Two unequal rooms joined by two doors

The hard box 0 < x < 9, 0 < y < 3 has a thin hard wall at x = 5, open for 0 < y < 1 and 2 < y < 3. Bound the lowest levels of the continuum −∇².

Bounds, including those on the lowest level's shift, are rounded outwards (lower ones down, upper ones up). Gaps, percentages and the shift come from the printed numbers.

Without the wall, the first levels are 10π²/81 = 1.218 and 13π²/81 = 1.584. With the doors shut, the first is 34π²/225 = 1.491407. At energy E, the mode sin qy with q = mπ/3 has κ = √(q² − E), and with unit value at the wall and zero at both ends, its slope drops there by D = κ(coth 5κ + coth 4κ).

Weinstein's method lowers the levels by relaxing ψ = 0 on the wall to the single condition ∫gψ dy = 0. Take g = 3 on (1, 1.25), 2 on (1.25, 1.75) and 3 on (1.75, 2), so that G = ∫g sin qy dy = [3 cos(q) − cos(5q/4) + cos(7q/4) − 3 cos(2q)]/q. At E = 1.47:

m | κ | D | G | G²/D ≤
1 | 0.611046i | −7.787 | 2.3705 | −0.7216
3 | 2.8982 | 5.7964 | −1.4597 | 0.3676
5 | 5.094 | 10.19 | 0.204 | 0.0041
7 | 7.229 | 14.46 | 0.673 | 0.0314
9 | 9.346 | 18.69 | −0.787 | 0.0332
11 | 11.455 | 22.91 | 0.305 | 0.0041
13 | 13.56 | 27.12 | 0.258 | 0.0025
15 | 15.66 | 31.32 | −0.472 | 0.0072
17 | 17.76 | 35.52 | 0.277 | 0.0022
19 | 19.86 | 39.72 | 0.054 | 0.0001

The modes that the table skips have G = 0. The later terms add at most 0.0048, for a total of at most −0.2644. A negative total means that the constraint removes the one level below E, so λ₁ ≥ 1.47. From above, let ψ solve −∇²ψ = Eψ in each room. Across the doors it is piecewise linear, with 0 at the ends and 1 at 0.5 and 1 at 2.5. Its transform is F = [4 sin(q/2) − 2 sin(q) − 2 sin(2q) + 4 sin(5q/2)]/q². At E = 1.49:

m | κ | D | F | F²D ≤
1 | 0.627198i | −112.8 | 0.4887 | −26.93
3 | 2.895 | 5.790 | 0.811 | 3.81
5 | 5.092 | 10.18 | 0.272 | 0.76
7 | 7.228 | 14.46 | −0.139 | 0.28
9 | 9.345 | 18.69 | −0.090 | 0.16
11 | 11.454 | 22.91 | −0.004 | 0.01
13 | 13.56 | 27.12 | 0.003 | 0.01
15 | 15.66 | 31.32 | 0.032 | 0.04
17 | 17.76 | 35.52 | 0.0236 | 0.02
19 | 19.86 | 39.72 | −0.019 | 0.02

The modes that the table skips have F = 0. The later terms add at most 0.05, for a total of at most −21.77. This has the sign of ∫|∇ψ|² − Eψ², so λ₁ ≤ 1.49. With several functions of each kind the sums become matrices, whose negative eigenvalues count the levels. The first row below starts afresh, with a constant g on each piece of wall and a single hat function in each door, and later rows subdivide these, most finely near the wall's tips.

functions g, ψ | λ₁ | λ₂ | λ₃ | λ₄ | λ₁'s gap/shift | time
1, 2 | 1.4771 to 1.4839 | 1.689 to 1.700 | 2.617 to 2.645 | 3.451 to 3.502 | 56% | 80 ms
4, 4 | 1.4780 to 1.4813 | 1.690 to 1.696 | 2.621 to 2.635 | 3.459 to 3.483 | 27% | 90 ms
8, 10 | 1.47895 to 1.47976 | 1.691 to 1.694 | 2.625 to 2.629 | 3.465 to 3.472 | 6.7% | 0.1 s
18, 24 | 1.479296 to 1.479358 | 1.692 to 1.693 | 2.626 to 2.627 | 3.468 to 3.469 | 0.51% | 0.3 s

The shift of λ₁ from the shut room is 0.01204 to 0.01212, and the table divides by the first. That is 4.4% of what removing the wall would give, with 67% of it open.